Order of two Bloch levels at Y in a rectangular lattice with plane group p2mg

A particle in the infinite continuum has H = −∇² + V, with

V = −0.2 C₁ − 0.2 C₂ − 0.2 C₃
C₁ = cos y
C₂ = sin x sin y
C₃ = cos 2x

The coordinates are the phases bᵢ·r of the cell's reciprocal basis, so ∇² = ∂x² + 1.5∂y², with energies in units of ħ²b₁²/2m. Reciprocal vectors G = (h, j) have integer entries, and |G|² = h² + 1.5j².

At Bloch vector k = (0, 1/2), sector A is even under (x, y) → (−x + π, y) and (x + π, −y). Sector B is even under (−x + π, y), and odd under (x + π, −y). Bound their lowest levels, E_A and E_B, and Δ = E_B − E_A.

Bounds are rounded outwards (lower ones down, upper ones up). Percentages, and bounds on Δ for this V, come from the printed numbers.

Term by term V ≥ −(0.2×1 + 0.2×1 + 0.2×1) = −0.6, and subdividing the cell proves V ≥ v = −0.401.

Sector A has symmetrized waves of kinetic energy 0.375, 1.375, 3.375, …, of which seven are needed.

function | kinetic energy t | mean square
f₁ = cos(y/2) | 0.375 | 1/2
f₂ = sin x sin(y/2) | 1.375 | 1/4
f₃ = cos(3y/2) | 3.375 | 1/2
f₄ = cos 2x cos(y/2) | 4.375 | 1/4
f₅ = sin x sin(3y/2) | 4.375 | 1/4
f₆ = cos 2x cos(3y/2) | 7.375 | 1/4
f₇ = sin 3x sin(y/2) | 9.375 | 1/4

C₁f₁ = (1/2) f₁ + (1/2) f₃
C₂f₁ = (1/2) f₂ + (1/2) f₅
C₃f₁ = f₄
Vf₁ = −0.1 f₁ − 0.1 f₂ − 0.1 f₃ − 0.2 f₄ − 0.1 f₅
C₁f₂ = −(1/2) f₂ + (1/2) f₅
C₂f₂ = (1/4) f₁ − (1/4) f₃ − (1/4) f₄ + (1/4) f₆
C₃f₂ = −(1/2) f₂ + (1/2) f₇
Vf₂ = −0.05 f₁ + 0.2 f₂ + 0.05 f₃ + 0.05 f₄ − 0.1 f₅ − 0.05 f₆ − 0.1 f₇

So f₁ has energy θ = 0.375 − 0.1 = 0.275, and squared couplings (after normalization) w₂ = 0.1²/2 = 0.005, w₃ = 0.1² = 0.01, w₄ = 0.2²/2 = 0.02 and w₅ = 0.1²/2 = 0.005. Orthogonal to f₁ and f₂, H ≥ t + v ≥ 3.375 − 0.401 = 2.974. So E = 0.261 is a lower bound if the Schur complement of H − E on f₁ and f₂ is nonnegative. Each other function lowers that by at most the product of its couplings over t + v − E, which leaves 1/2 × [[a, b], [b, c]], with
a = 0.014 − 0.01/2.713 − 0.025/3.713 ≥ 0.00358
c = 0.657 − 0.0025/2.713 − 0.00625/3.713 − 0.00125/6.713 − 0.005/8.713 ≥ 0.65363
|b| = |−0.05 + 0.005/2.713| ≤ 0.04816
As a > 0 and ac ≥ b², E_A ≥ 0.261. From above, f₁ + u f₂ has energy (0.275 − 0.1 u + 0.7875 u²)/(1 + 0.5 u²), and u = 0.077 gives E_A ≤ 0.2712.

Sector B starts at t = 0.375, 1.375, 3.375, …, of which seven are needed.

function | t | mean square
g₁ = sin(y/2) | 0.375 | 1/2
g₂ = sin x cos(y/2) | 1.375 | 1/4
g₃ = sin(3y/2) | 3.375 | 1/2
g₄ = cos 2x sin(y/2) | 4.375 | 1/4
g₅ = sin x cos(3y/2) | 4.375 | 1/4
g₆ = cos 2x sin(3y/2) | 7.375 | 1/4
g₇ = sin 3x cos(y/2) | 9.375 | 1/4

C₁g₁ = −(1/2) g₁ + (1/2) g₃
C₂g₁ = (1/2) g₂ − (1/2) g₅
C₃g₁ = g₄
Vg₁ = 0.1 g₁ − 0.1 g₂ − 0.1 g₃ − 0.2 g₄ + 0.1 g₅
C₁g₂ = (1/2) g₂ + (1/2) g₅
C₂g₂ = (1/4) g₁ + (1/4) g₃ − (1/4) g₄ − (1/4) g₆
C₃g₂ = −(1/2) g₂ + (1/2) g₇
Vg₂ = −0.05 g₁ − 0.05 g₃ + 0.05 g₄ − 0.1 g₅ + 0.05 g₆ − 0.1 g₇

Here θ = 0.375 + 0.1 = 0.475, and w₂ = 0.1²/2 = 0.005, w₃ = 0.1² = 0.01, w₄ = 0.2²/2 = 0.02 and w₅ = 0.1²/2 = 0.005. Keeping g₁ and g₂, with E = 0.4585 below 3.375 − 0.401:
a = 0.0165 − 0.01/2.5155 − 0.025/3.5155 ≥ 0.00541
c = 0.45825 − 0.0025/2.5155 − 0.00625/3.5155 − 0.00125/6.5155 − 0.005/8.5155 ≥ 0.45469
|b| = |−0.05 − 0.005/2.5155 + 0.01/3.5155| ≤ 0.04915
As a > 0 and ac ≥ b², E_B ≥ 0.4585. From above, g₁ + u g₂ has energy (0.475 − 0.1 u + 0.6875 u²)/(1 + 0.5 u²), and u = 0.11 gives E_B ≤ 0.4695.

So far 0.1873 ≤ Δ ≤ 0.2085, which already puts A lower. Now let P project on a sector's n functions of least kinetic energy, listed above or not. Ritz's upper bound ignores the rest. Schur's lower bound keeps the couplings to them, but lowers V to −0.401 among them. Aronszajn's lowers W = V + 0.401 ≥ 0 to WP(PWP)⁻¹PW, and also bounds the second level, which Temple's inequality needs.

sector | n | Ritz (upper) | Schur | Aronszajn | Temple | (upper − best lower)/splitting | time
A | 1 | 0.275 | 0.257 | 0.258 | 0.219 | 8.6% | 3 ms
A | 3 | 0.2682 | 0.2614 | 0.2616 | 0.2489 | 3.3% | 3 ms
A | 8 | 0.2620861 | 0.2620826 | 0.2620826 | 0.2620553 | 0.0018% | 3 ms
B | 1 | 0.475 | 0.454 | 0.455 | 0.397 | 10% | 3 ms
B | 3 | 0.4657 | 0.4592 | 0.4593 | 0.4405 | 3.2% | 3 ms
B | 8 | 0.4600570 | 0.4600536 | 0.4600536 | 0.4600153 | 0.0017% | 3 ms

Hence 0.1979675 ≤ Δ ≤ 0.1979744, and A is lower. Among all the levels at this k (uncertified), E_A is band 1 and E_B is band 2.

First-order perturbation theory gives Δ = 0.2. Second order gives 0.275 − 0.005/1 − 0.01/3 − 0.025/4 ≈ 0.260417 for A, which is provably too low, by about 0.84% of |Δ|. For B it gives 0.475 − 0.005/1 − 0.01/3 − 0.025/4 ≈ 0.460417, which is provably too high, by about 0.18% of |Δ|.

By Hellmann–Feynman, ⟨C⟩ is a level's slope in that term's amplitude. The means in the converged states are uncertified, and the last column is proved.

term | mean in f₁ | in state A | in g₁ | in state B | Δ without the term
C₁ | 1/2 | 0.53 | −1/2 | −0.46 | [−0.000001, 0.000001]
C₂ | 0 | 0.05 | 0 | 0.06 | [0.199, 0.200]
C₃ | 0 | 0.05 | 0 | 0.04 | [0.197, 0.198]